A four-state model of the dipole moment μ_z of BCl₂, bounded by hand

BCl₂ lies in the yz plane, with z pointing from B along the bisector of its two equal bonds. It has B–Cl = 1.74 Å and ∠ClBCl = 125°. Take the Coulomb Hamiltonian Ĥ of 15 electrons (24 more are frozen) in 10 orbitals: 5b₂² 7a₁² 6b₂² 8a₁² 2b₁² 2a₂² 7b₂² 9a₁¹ of Hartree–Fock (ROHF) in cc-pVDZ, and the lowest 2 of the 3 virtual combinations closest to the STO-3G space. A is the dipole moment μ_z, Σqz over all charges q, about the centre of nuclear charge (in D).

Keep only the ROHF determinant Φ and the normalized parts 7a₁ 2b₁ → 3b₁ 10a₁ of ĤΦ, 8a₁ → 9a₁ of AΦ and 7a₁² → 10a₁² of ĤΦ. In that order, rounding defines a finite model. With rows separated by semicolons, the energy above Φ's, in 0.01 Eh, is
H = [0, 7, 0, 7; 7, 136, 0, 6; 0, 0, 38, 0; 7, 6, 0, 159],
and A = −0.176 + 0.1B, with
B = [0, 0, 15, 0; 0, 38, 0, 0; 15, 0, 57, 0; 0, 0, 0, 17].
Enclose ⟨B⟩ in the lowest eigenvector ψ of H, whose eigenvalue is E₀. Bounds are rounded outwards.

The bounds on s² and 2sΔ, and the second proof's energy U, are rounded up before they are used. Widths and the percentage come from the printed numbers.

Without its first row and column, H has Gershgorin discs that start at 136 − 6 = 130, 38 and 159 − 6 = 153. By interlacing, its second eigenvalue is at least β = 38. The discs of B give −15 ≤ B ≤ 72. A trial vector with mean energy U and variance σ² is within an angle of ψ whose sine s obeys s² ≤ σ²/(σ² + (β − U)²). If B has mean b and variance Δ² in it, splitting ψ along and across it gives b − 2sΔ − s²(b + 15) ≤ ⟨B⟩ ≤ b + 2sΔ + s²(72 − b).

Φ itself has U = b = 0, σ² = 7² + 7² = 98 and Δ² = 15² = 225. So s² ≤ 98/(98 + 38²) ≈ 0.0636, 2sΔ ≤ 7.57, and ⟨B⟩ lies in [−9, 13].

First-order perturbation theory gives (1, −7/136, 0/38, −7/159), and 20 times that rounds to v = (20, −1, 0, −1). Then v·v = 402, Hv = (−14, −2, 0, −25) and Bv = (0, −38, 300, −17), so U = −253/402 ≈ −0.62935, σ² = 825/402 − U² ≈ 1.6562, b = 55/402 ≈ 0.137 and Δ² = 91733/402 − b² ≈ 228.2. So s² ≤ 1.6562/(1.6562 + 38.629²) ≈ 0.00111, 2sΔ ≤ 1.01, and ⟨B⟩ lies in [−0.9, 1.3].

Correcting each entry but the first by its residual over H_ii − U gives (20, −1 + 2.6/136.6, 0/38.6, −1 + 25.6/159.6), and 5 times that rounds to v = (100, −5, 0, −4). Then v·v = 10041, Hv = (−63, −4, 0, 34) and Bv = (0, −190, 1500, −68), so U = −6416/10041 ≈ −0.638980, σ² = 5141/10041 − U² ≈ 0.10371, b = 1222/10041 ≈ 0.122 and Δ² = 2290724/10041 − b² ≈ 228.1. So s² ≤ 0.10371/(0.10371 + 38.639²) ≈ 6.95×10⁻⁵, 2sΔ ≤ 0.252, and ⟨B⟩ lies in [−0.14, 0.38].

A second proof needs no gap. If H + λB − L is positive, its mean in ψ gives λ⟨B⟩ ≥ L − E₀ ≥ L − U, with U = −0.63898 from the last v. Each L is just under the lowest eigenvalue of H + λB, found numerically, at the best of 12 round λ of each sign. For λ = 0.01 and L = −0.63901 that matrix is [0.63901, 7, 0.15, 7; 7, 137.01901, 0, 6; 0.15, 0, 39.20901, 0; 7, 6, 0, 159.80901]. Eliminating from the last row up, exactly but shown rounded, leaves [0.332394, 6.737186, 0.15; 6.737186, 136.793741, 0; 0.15, 0, 39.20901], then [0.33182, 6.737186; 6.737186, 136.793741], and finally 0.33182 − 6.737186²/136.793741 ≈ 9×10⁻⁶. All pivots are positive, so ⟨B⟩ ≥ (−0.63901 + 0.63898)/0.01 = −0.003.

For λ = −0.01 and L = −0.64147 that matrix is [0.64147, 7, −0.15, 7; 7, 136.26147, 0, 6; −0.15, 0, 38.07147, 0; 7, 6, 0, 159.47147]. Eliminating from the last row up, exactly but shown rounded, leaves [0.334205, 6.73663, −0.15; 6.73663, 136.035724, 0; −0.15, 0, 38.07147], then [0.333614, 6.73663; 6.73663, 136.035724], and finally 0.333614 − 6.73663²/136.035724 ≈ 9×10⁻⁶. All pivots are positive, so ⟨B⟩ ≤ (−0.64147 + 0.63898)/(−0.01) = 0.249.

The second proof's interval is 2.1 times narrower than the first proof's best. Together they put ⟨B⟩ in [−0.003, 0.249], and this model's ⟨A⟩ in [−0.1763, −0.1511] D. Diagonalization (uncertified) gives E₀ = −0.63965, a second eigenvalue of 38.0 against β = 38, and ⟨B⟩ = 0.122, of whose size the width is 207%. With all ²A₁ states of these orbitals, ⟨A⟩ would be 0.08; the bounds cover neither the truncation nor the rounding.